How strongly is ⁶³Cu⁺–⁴⁰Ar bound?

Let ρ = r/(2.4 Å) > 0 be the scaled separation in ⁶³Cu⁺–⁴⁰Ar, and u = 1/ρ. At rotational quantum number J, in cm⁻¹,

H = −B d²/dρ² + BJ(J + 1)u² + V, B = 0.1197, V = −3180u⁴ + 5820u⁶ − 40630u⁸ + 62070u¹⁰ − 34710u¹² + 6900u¹⁴.

B belongs to the reduced mass 24.44 daltons. V was fitted to counterpoise-corrected CCSD(T) energies in a diffuse triple-zeta basis from 1.9 to 7.1 Å (rms error 0.3% of the depth), so its coefficients are not the true long-range constants. The rounded numbers define H, whose continuum starts at 0.

Bound the lowest energy E at J = 0, and find the highest J at which H has a negative eigenvalue. All claims are about this model, not about experiment.

Bounds, including the tabulated min U and any figure marked "at least" or "at most", are rounded outwards (lower ones down, upper ones up). The percentages below come from the printed numbers.

V is lowest at u = 1.0160 (r = 2.362 Å), so E ≥ −3746.78. The harmonic quantum there is 186.3. For any W(u), H = B(−d/dρ + W)(d/dρ + W) + U at J = 0, with U = V − 0.1197(W² + u² dW/du), so E ≥ min U. The wall 6900u¹⁴ keeps U bounded below only if W has degree at most 7, with a top coefficient of at most 241 in size. With a constant and one power, the bounds and their slack (the distance to the best upper bound below, −3654.2706) are:

W | min U | slack/zero-point energy (92.5)
176 − 174u | −3726 | 78%
175 − 170u² | −3705 | 55%
175 − 170u³ | −3684 | 32%
170.3 − 161.4u⁴ | −3663.9 | 10%
119 − 110.7u⁵ | −3675 | 22%
84 − 76.9u⁶ | −3686 | 34%
60 − 53u⁷ | −3698 | 47%

The best of these has U ≈ −3471.550 + 3400.249u⁴ + 77.278u⁵ + 5820.000u⁶ − 43748.180u⁸ + 62070.000u¹⁰ − 34710.000u¹² + 6900.000u¹⁴, with minima −3471.55 at u = 0, −3663.82 at u = 1.01 and −3654.09 at u = 1.27. Each row below adds the power for which the search found the highest bound (the time is for its last solution alone):

added | W | min U | slack | time
u⁷ | 174.92 − 169.2u⁴ + 3u⁷ | −3662.6 | 9.0% | 200 ms
u² | 131.639 + 210.901u² − 394.1538u⁴ + 61.2762u⁷ | −3654.292 | 0.023% | 500 ms
u⁶ | 78.0967 + 446.82696u² − 805.0246u⁴ + 427.8383u⁶ − 138.0772u⁷ | −3654.2742 | 0.0039% | 200 ms

From above, ρ^750 exp(−759.3ρ) has ⟨uⁿ⟩ = 1518.6ⁿ(1500 − n)!/1500!. Its kinetic energy is 46.0383 and ⟨V⟩ = −3354.0860 + 6329.7137 − 45686.1214 + 72353.4988 − 42056.9942 + 8713.7601, so E ≤ −3654.190. With the same exponential, Ritz's method gives −3654.2703 with ρ^749 to ρ^752 and −3654.2706 with ρ^747 to ρ^756. The dissociation energy of ⁶³Cu⁺–⁴⁰Ar thus lies in [3654.2706, 3654.2742] cm⁻¹, at least 97.5% of the well's depth. The harmonic level, min V plus half the quantum or −3653.63, is too high by at least 0.64.

Rotation unbinds the pair once 0.1197J(J + 1) + U/u² ≥ 0 everywhere. With W = 0, V/u² ≥ −3872.31, which rules out J ≥ 180. With W = −86.259u + 775.2064u² − 502.1228u³ − 341.9549u⁴ + 1.8153u⁵ + 108.0917u⁶ + 9.177u⁷,

U/u² ≈ −880.316 + 15822.741u − 85301.839u² + 86288.386u³ + 39138.261u⁴ − 39288.168u⁵ − 74287.000u⁶ + 11439.008u⁷ + 72021.575u⁸ + 704.291u⁹ − 36112.541u¹⁰ − 237.475u¹¹ + 6889.919u¹² ≥ −3803.167,

and 0.1197·178·179 = 3813.8814 rules out J ≥ 178. At J = 177, 60 powers of ρ give an energy of at most −28.3. So the last bound rotational level of ⁶³Cu⁺–⁴⁰Ar has J = 177.

Gaps and ratios use the printed bounds unless stated. Intermediate decimals and uncertified values are each rounded from full precision, but the harmonic level uses the printed min V and quantum. The final lower bound is that of the W with 5 adjustable terms.